Band bottom of a hexagonal array of quantum dots with plane group p6

A particle in the infinite continuum has H = −∇²/(4π²) + V. The cell is spanned by two unit vectors 120° apart. With centres in fractional coordinates, V = −12 in discs of radius 0.08 centred at (1/12, 1/3), (1/4, 11/12), (1/3, 1/4), (2/3, 3/4), (3/4, 1/12) and (11/12, 2/3); and V = 0 elsewhere. Bound its least energy E₀.

Bounds are rounded outwards (lower ones down, upper ones up), and each term in a sum's upper bound is rounded up. Percentage widths come from the printed numbers.

The discs fill f = 6×π×0.08²/(√3/2) ≈ 0.1393 of the cell. So ⟨V⟩ ≈ −1.672, its variance is σ² ≈ 17.265, and −12 ≤ E₀ ≤ −1.67. Wave vectors are listed in the reciprocal basis, so exp(2πi G·r) is periodic for integers G = (h, j), and |G|² = (4/3)[h² + hj + j²]. The ground state is periodic, and every wave but the constant has kinetic energy t = |G|² ≥ 4/3. Temple's bound fails, since 4/3 − 12 doesn't exceed ⟨V⟩. Capping all those t at 4/3 lowers H to 4/3 + V minus 4/3 times the projector on the constant. So E is a lower bound if 4/3 + V − E is positive, with harmonic mean at least 4/3. At E = −10.88 that mean is 1/(0.1393/(4/3 − 1.12) + 0.8607/(4/3 + 10.88)) ≈ 1.382.

The Fourier coefficients are V(G) = V f F S, where F = 2J₁(x)/x at x = 2π|G| × radius, and S is the mean of exp(−2πi G·r) over the centres. Let w sum |V(G)|² over a set of equivalent G, so that by Parseval the w total σ². Off the constant, H ≥ t − 12, so by the Schur complement any E below −32/3 with Σ w/(t − 12 − E) ≤ ⟨V⟩ − E is a lower bound. Try E = −10.7, with F and w calculated from unrounded values:

G | count | t | x | F | S | w | w/(t − 1.3) ≤
(1, 0) | 6 | 4/3 | 0.58 | 0.958 | 0.122 | 0.2293 | 6.879
(1, 1) | 6 | 4 | 1.01 | 0.879 | −0.411 | 2.184 | 0.809
(2, 0) | 6 | 16/3 | 1.16 | 0.841 | −0.333 | 1.317 | 0.327
(1, 2) | 6 | 28/3 | 1.54 | 0.733 | 0.455 | 1.867 | 0.233
(2, 1) | 6 | 28/3 | 1.54 | 0.733 | −0.333 | 1.000 | 0.125
(3, 0) | 6 | 12 | 1.74 | 0.666 | 0.333 | 0.826 | 0.078
(2, 2) | 6 | 16 | 2.01 | 0.573 | 0.167 | 0.153 | 0.011
(1, 3) | 6 | 52/3 | 2.09 | 0.544 | 0.911 | 4.112 | 0.257
(3, 1) | 6 | 52/3 | 2.09 | 0.544 | −0.455 | 1.028 | 0.065

The remaining 4.55, or 26% of σ², has t ≥ 64/3 and adds at most 0.228. The total, 9.012, is under ⟨V⟩ − E ≥ 9.028, so E₀ ≥ −10.7, which beats −10.88.

In real space, cut out a disc of radius 0.15 around each dot, with a free (Neumann) wall, which can only lower the energy. These don't overlap, and H ≥ 0 between them. At E = −5.12 the radial solution J₀(qr) has q ≈ 16.48, no node, and u′/u ≈ −14.20 at r = 0.08. The outer solution, with decay rate 14.22 and no slope at the wall, has the lower value −14.25 there. Joined, they make a positive u with Hu ≥ Eu, so E₀ ≥ −5.12, which is better than −10.7.

Now keep all waves below t = Λ, and write [g] for a function's matrix in them. Schur's bound subtracts ([V²] − [V]²)/(Λ − 12 − E) from [V]. Capping the kinetic energy at Λ replaces [V] by [1/(Λ + V − E)]⁻¹ − Λ + E, since a positive g is at least [1/g]⁻¹. Either way, E is a lower bound if t plus that matrix has no eigenvalue below E.

waves | Λ | Ritz (upper) | Schur | capped | width/(⟨V⟩ − E₀) | time
1 | 4/3 | −1.67 | −12.30 | −10.88 | 345% | 3 ms
7 | 4 | −1.75 | −10.88 | −8.80 | 264% | 3 ms
19 | 28/3 | −2.54 | −8.16 | −6.28 | 140% | 4 ms
73 | 28 | −4.15 | −4.85 | −4.64 | 18% | 8 ms
199 | 76 | −4.314 | −4.419 | −4.411 | 3.6% | 38 ms
595 | 676/3 | −4.340 | −4.360 | −4.360 | 0.75% | 0.5 s

So −4.360 ≤ E₀ ≤ −4.340. The table's percentages take ⟨V⟩ − E₀ as 2.668. From 73 waves on, the width falls about as Λ^−1.5. The Ritz state has kinetic energy 2.9, and 60% of its weight in the discs, which fill 14%.

Second-order perturbation theory has Σw/t ≈ 0.172 + 0.546 + 0.247 + 0.200 + 0.107 + 0.069 + 0.010 + 0.237 + 0.059, plus at most 0.214. Its energy, in [−3.54, −3.31], is provably too high.

At other strengths:

V scaled by | ⟨V⟩ | capped, one wave | E₀ from 199 waves
−1 | 1.67 | 0.16 | [0.751, 0.765]
0.25 | −0.42 | −1.96 | [−0.547, −0.542]
1 | −1.67 | −10.88 | [−4.411, −4.314]
4 | −6.69 | −46.86 | [−35.10, −34.28]